Two bosons and an impurity in a one-dimensional trap

Two identical bosons A of mass 3 and an atom B of mass 1 move on a continuous line, each in a harmonic trap with ħ = ω = 1. Pairs repel by gδ(x − x′), with g(AA) = 3 and g(AB) = 2. E is the lowest level of even parity of the internal motion, without the centre of mass's ½.

Bounds are rounded outwards (lower ones down, upper ones up). Gaps come from the printed numbers.

In mass-scaled coordinates this is a plane oscillator, where a pair of reduced mass μ makes a δ line of strength γ = g√μ: 3√(3/2) = 3.6742 for AA and 2√(3/4) = 1.7321 for AB. Each ordering fills a wedge of angle φ, with cos²φ = (3/2) × (3/4)/3² = 1/8 (69.295°) for AAB and cos²φ = (3/4) × (3/4)/1² = 9/16 (41.410°) for ABA. Free levels are 1, 3, 3, 5, 5, 5, 7, 7, …, and hard cores on all three pairs give 1 + 180°/69.295° in AAB, so 1 ≤ E ≤ 3.598.

In the free state with (0, 0) quanta along and across AA, √π V = 3.6742 + 2 × 1.7321 ≈ 7.138, so first order estimates 1 + 7.138/√π = 5.027, beyond even the hard-core value.

Weinstein weakens each line by letting it act on only n Hermite modes. With G their free resolvent, each negative eigenvalue of 1/γ + G(ε) is a level lifted above ε. Take ε = 2.26 and the mode exp(−x²/2), which leaves 1.76 for the motion across. On one line G = Γ(−0.63)/2Γ(−0.13) = 0.2267. Between lines √π G = Σⱼ C(2j, j) 4⁻ʲ cos²ʲφ/(2j + 1 − ε):
AA and AB: −1/1.26 + (1/16)/0.74 + (3/512)/2.74 + (5/8192)/4.74 + 6.68×10⁻⁵/6.74 + …, so the whole series gives G = −0.3988
AB and the other AB: −1/1.26 + (9/32)/0.74 + (243/2048)/2.74 + 0.0556/4.74 + 0.0274/6.74 + …, so G = −0.1984.
On AA and the normalized sum of the AB modes (whose coupling to AA gains √2), 1/γ + G = [[0.2722 + 0.2267, −0.5640], [−0.5640, 0.5774 + 0.2267 − 0.1984]], with eigenvalues −0.014 and 1.12. Of one free level under 2.26, none can stay, so E ≥ 2.26. At 2.31, [[0.546, −0.535], [−0.535, 0.686]] lifts zero of one, too few.

Rayleigh–Ritz with polynomials in each wedge's polar coordinates gives upper bounds. Gaps are relative to the shift from 1, about 1.72.
n | trial functions | lower | upper | gap | time
1 | 6 | 2.26 | 2.84 | 34% | 80 ms
2 | 15 | 2.681 | 2.724 | 2.5% | 90 ms
4 | 45 | 2.7161 | 2.7226 | 0.38% | 0.11 s
8 | 91 | 2.7210 | 2.7226 | 0.093% | 0.16 s
16 | 191 | 2.72209 | 2.72252 | 0.025% | 0.31 s
32 | 305 | 2.72238 | 2.72252 | 0.0081% | 0.74 s
So 2.72238 ≤ E ≤ 2.72252. Eight modes give 1.904 without AA (whose trial ⟨V⟩ is 0.243) and 1.735 without AB (whose trial ⟨V⟩ is 0.447).

The same methods enclose the other low levels of this symmetry.
level | free | bounds (lower at n = 8) | all cores hard
second | 3 | [4.14480, 4.14496] | 1 + 180°/41.410° ≈ 5.347 in ABA
third | 3 | [4.5793, 4.5841] | 3 + 180°/69.295° ≈ 5.598 in AAB
fourth | 5 | [5.643872, 5.643890] | 1 + 360°/69.295° ≈ 6.195 in AAB
fifth | 5 | [6.07716, 6.07759] | 3 + 180°/41.410° ≈ 7.347 in ABA
sixth | 5 | [6.4670, 6.4768] | 5 + 180°/69.295° ≈ 7.598 in AAB

Scaling all couplings:
g(AA), g(AB) | lower at n = 16 | upper
0.3, 0.2 | 1.357978 | 1.357998
1.5, 1 | 2.21866 | 2.21902
6, 4 | 3.12773 | 3.12799
30, 20 | 3.507054 | 3.507095